Confining the equilibrium size of ¹B₂ in two electrons on three charges 2/3 (isosceles triangle with apex angle 120°)

Two electrons move in the continuum around fixed point charges: X(1) and X(3) are each a distance R from X(2), at an angle of 120°. In atomic units Ĥ = h₁ + h₂ + 1/r₁₂ + C/R, with h = −∇²/2 − (2/3)/r_X(1) − (2/3)/r_X(2) − (2/3)/r_X(3). Here C/R is the centres' exact repulsion, so C is 2·(4/9)/1 + (4/9)/1.732 ≈ 1.145. The point group is C2v, with X(1) at (0, 0.87, −0.17)R, X(2) at (0, 0, 0.33)R and X(3) at (0, −0.87, −0.17)R. E(R) is the lowest level in ¹B₂ (transforming like y). Where is its minimum, with the shape held fixed?

Bounds are rounded outwards (lower ones down, upper ones up), C is rounded down in the bound for small R, and each chord's constant term comes from its rounded slope. Gaps and percentages come from the printed numbers, and the gaps are rounded up.

At each size, h is replaced by certified lower bounds on its levels, and 1/r₁₂ by the smaller (Q r₁₂ Q)⁻¹ on a set Q of orbital pairs. That is Bazley's lower bound on E, and it also gives a ρ below the next level. A normalized ψ of K correlated Gaussians gives the upper bound λ, with residual r = (Ĥ − λ)ψ. For a shift c that makes Ĥ + c positive, (Ĥ − E)(Ĥ − ρ)/(Ĥ + c) ≥ 0. This weighted form of Temple's inequality puts E within the gap μ(ρ + c)/(ρ − λ) of λ, for a certified μ ≥ ⟨r|(Ĥ + c)⁻¹|r⟩, rounded up far enough to cover the rounding of λ. An uncertified scan with a small basis locates the well and guides the choice of sizes. At R = 3.7, where ρ = −0.404 and c = 1.661:

K | λ | weighted gap
8 | −0.4872 | 0.00936·1.257/0.0832 ≤ 0.1415
16 | −0.4915 | 0.00215·1.257/0.0875 ≤ 0.0309
32 | −0.49236 | 0.000439·1.257/0.08836 ≤ 0.00625
64 | −0.492532 | 5.18×10⁻⁵·1.257/0.088532 ≤ 0.000736
128 | −0.4925507 | 5.30×10⁻⁶·1.257/0.0885507 ≤ 0.0000753
256 | −0.4925524 | 8.64×10⁻⁷·1.257/0.0885524 ≤ 0.0000123

The well's lowest upper bound is U = −0.4925524, at R = 3.7. Other sizes, each with its own c, can do with fewer Gaussians where they lie well above that:

R | Bazley | ρ | K | λ | weighted gap | best lower bound L | seconds
1 | −0.2312 | −0.195 | 8 | −0.218 | 0.0160·2.72/0.023 ≤ 1.893 | −0.2312 | 9.9
2 | −0.4712 | −0.401 | 64 | −0.46198 | 6.43×10⁻⁵·1.637/0.06098 ≤ 0.00173 | −0.46371 | 12
2.7 | −0.4933 | −0.407 | 128 | −0.486806 | 6.60×10⁻⁶·1.399/0.079806 ≤ 0.000116 | −0.486922 | 19
3.1 | −0.4973 | −0.401 | 128 | −0.490999 | 6.84×10⁻⁶·1.34/0.089999 ≤ 0.000102 | −0.491101 | 20
3.35 | −0.4976 | −0.398 | 256 | −0.4921044 | 1.16×10⁻⁶·1.291/0.0941044 ≤ 0.0000160 | −0.4921204 | 48
3.49 | −0.4972 | −0.395 | 256 | −0.4924058 | 7.95×10⁻⁷·1.287/0.0974058 ≤ 0.0000106 | −0.4924164 | 64
3.57 | −0.4985 | −0.401 | 256 | −0.4924999 | 8.32×10⁻⁷·1.269/0.0914999 ≤ 0.0000116 | −0.4925115 | 52
3.61 | −0.4975 | −0.399 | 256 | −0.4925285 | 1.03×10⁻⁶·1.254/0.0935285 ≤ 0.0000139 | −0.4925424 | 53
3.7 | −0.4970 | −0.404 | 256 | −0.4925524 | 8.64×10⁻⁷·1.257/0.0885524 ≤ 0.0000123 | −0.4925647 | 51
3.78 | −0.4967 | −0.402 | 256 | −0.4925313 | 9.96×10⁻⁷·1.245/0.0905313 ≤ 0.0000137 | −0.4925450 | 47
3.82 | −0.4962 | −0.401 | 256 | −0.4925074 | 8.02×10⁻⁷·1.25/0.0915074 ≤ 0.0000110 | −0.4925184 | 51
3.9 | −0.4969 | −0.400 | 256 | −0.49243507 | 7.03×10⁻⁷·1.237/0.09243507 ≤ 0.00000941 | −0.49244448 | 54
4.05 | −0.4960 | −0.396 | 256 | −0.4922212 | 9.25×10⁻⁷·1.232/0.0962212 ≤ 0.0000119 | −0.4922331 | 51
4.3 | −0.4948 | −0.379 | 128 | −0.4916788 | 4.86×10⁻⁶·1.225/0.1126788 ≤ 0.0000529 | −0.4917317 | 30
4.7 | −0.4943 | −0.382 | 128 | −0.4904595 | 3.94×10⁻⁶·1.205/0.1084595 ≤ 0.0000438 | −0.4905033 | 20
5.5 | −0.4888 | −0.398 | 64 | −0.487213 | 3.15×10⁻⁵·1.184/0.089213 ≤ 0.000419 | −0.487632 | 10
7 | −0.4811 | −0.387 | 16 | −0.4798 | 0.000812·1.2/0.0928 ≤ 0.0105 | −0.4811 | 31
9.8 | −0.4709 | −0.347 | 8 | −0.4682 | 0.00307·1.267/0.1212 ≤ 0.0321 | −0.4709 | 10
15 | −0.4624 | −0.404 | 8 | −0.4591 | 0.00283·1.25/0.0551 ≤ 0.0643 | −0.4624 | 9.9
23 | −0.4553 | −0.324 | 8 | −0.4534 | 0.00280·1.357/0.1294 ≤ 0.0294 | −0.4553 | 19
35 | −0.4515 | −0.307 | 8 | −0.4498 | 0.00280·1.391/0.1428 ≤ 0.0273 | −0.4515 | 17
55 | −0.4490 | −0.293 | 8 | −0.4473 | 0.00280·1.417/0.1543 ≤ 0.0258 | −0.4490 | 15
85 | −0.4475 | −0.284 | 8 | −0.4458 | 0.00280·1.433/0.1618 ≤ 0.0248 | −0.4475 | 15

Scaling lengths by R turns R²Ĥ into a kinetic energy plus R times a fixed potential, so R²E is concave and lies above its chords. Between sizes a and b, R²(E − U) is therefore at least its own chord less |U|(R − a)(b − R). Give each size with L > U the reach w = R√((L − U)/|U|), rounded down. By Cauchy–Schwarz, E stays above U between two sizes whose reaches add up to more than the step between them:

R | L − U | w | w + next w, against the step
1 | 0.2613524 | 0.728 | 1.211 > 1
2 | 0.0288424 | 0.483 | 0.771 > 0.7
2.7 | 0.0056304 | 0.288 | 0.456 > 0.4
3.1 | 0.0014514 | 0.168 | 0.2672 > 0.25
3.35 | 0.0004320 | 0.0992 | 0.1571 > 0.14
3.49 | 0.0001360 | 0.0579 | 0.0904 > 0.08
3.57 | 0.0000409 | 0.0325 | 0.0487 > 0.04
3.61 | 0.0000100 | 0.0162 | —
3.7 | −0.0000123 | no reach | —
3.78 | 0.0000074 | 0.0146 | 0.0463 > 0.04
3.82 | 0.0000340 | 0.0317 | 0.0894 > 0.08
3.9 | 0.00010792 | 0.0577 | 0.1607 > 0.15
4.05 | 0.0003193 | 0.103 | 0.278 > 0.25
4.3 | 0.0008207 | 0.175 | 0.478 > 0.4
4.7 | 0.0020491 | 0.303 | 0.852 > 0.8
5.5 | 0.0049204 | 0.549 | 1.609 > 1.5
7 | 0.0114524 | 1.06 | 3.11 > 2.8
9.8 | 0.0216524 | 2.05 | 5.76 > 5.2
15 | 0.0301524 | 3.71 | 10.03 > 8
23 | 0.0372524 | 6.32 | 16.42 > 12
35 | 0.0410524 | 10.1 | 26.4 > 20
55 | 0.0435524 | 16.3 | 42 > 30
85 | 0.0450524 | 25.7 | —

For small R, uniting the centres and dropping the electrons' repulsion (1s², charge 2) gives E ≥ −4 + 1.1454/R, which is at least −0.19 up to R = 0.3. Its reach there is 0.235, and 0.963 > 0.7 joins it to R = 1. For large R, the lowest level of h is above −0.2381 at R = 85 and never falls on stretching (Lieb and Simon), so from there on E ≥ −0.4762 > U. Over all R, then, E is lowest between R = 3.61 and 3.78 (±2.3%). The chords there, rounded down to R²E ≥ 6.5911345 − 3.6038771R and 6.8759916 − 3.6808655R, keep E above −0.492629 and −0.492612, so that minimum is in [−0.492629, −0.4925524]. The minimum is between 0.0481079 and 0.048185 below separated centres with one 1s electron on a charge 2/3 and one 1s electron on another charge 2/3 (−2/9 − 2/9 = −4/9), a depth known to ±0.080%. Other ways of breaking up, or of changing shape, may lie lower. Bazley's bounds alone first exceed U at R = 2 and 5.5, going outwards.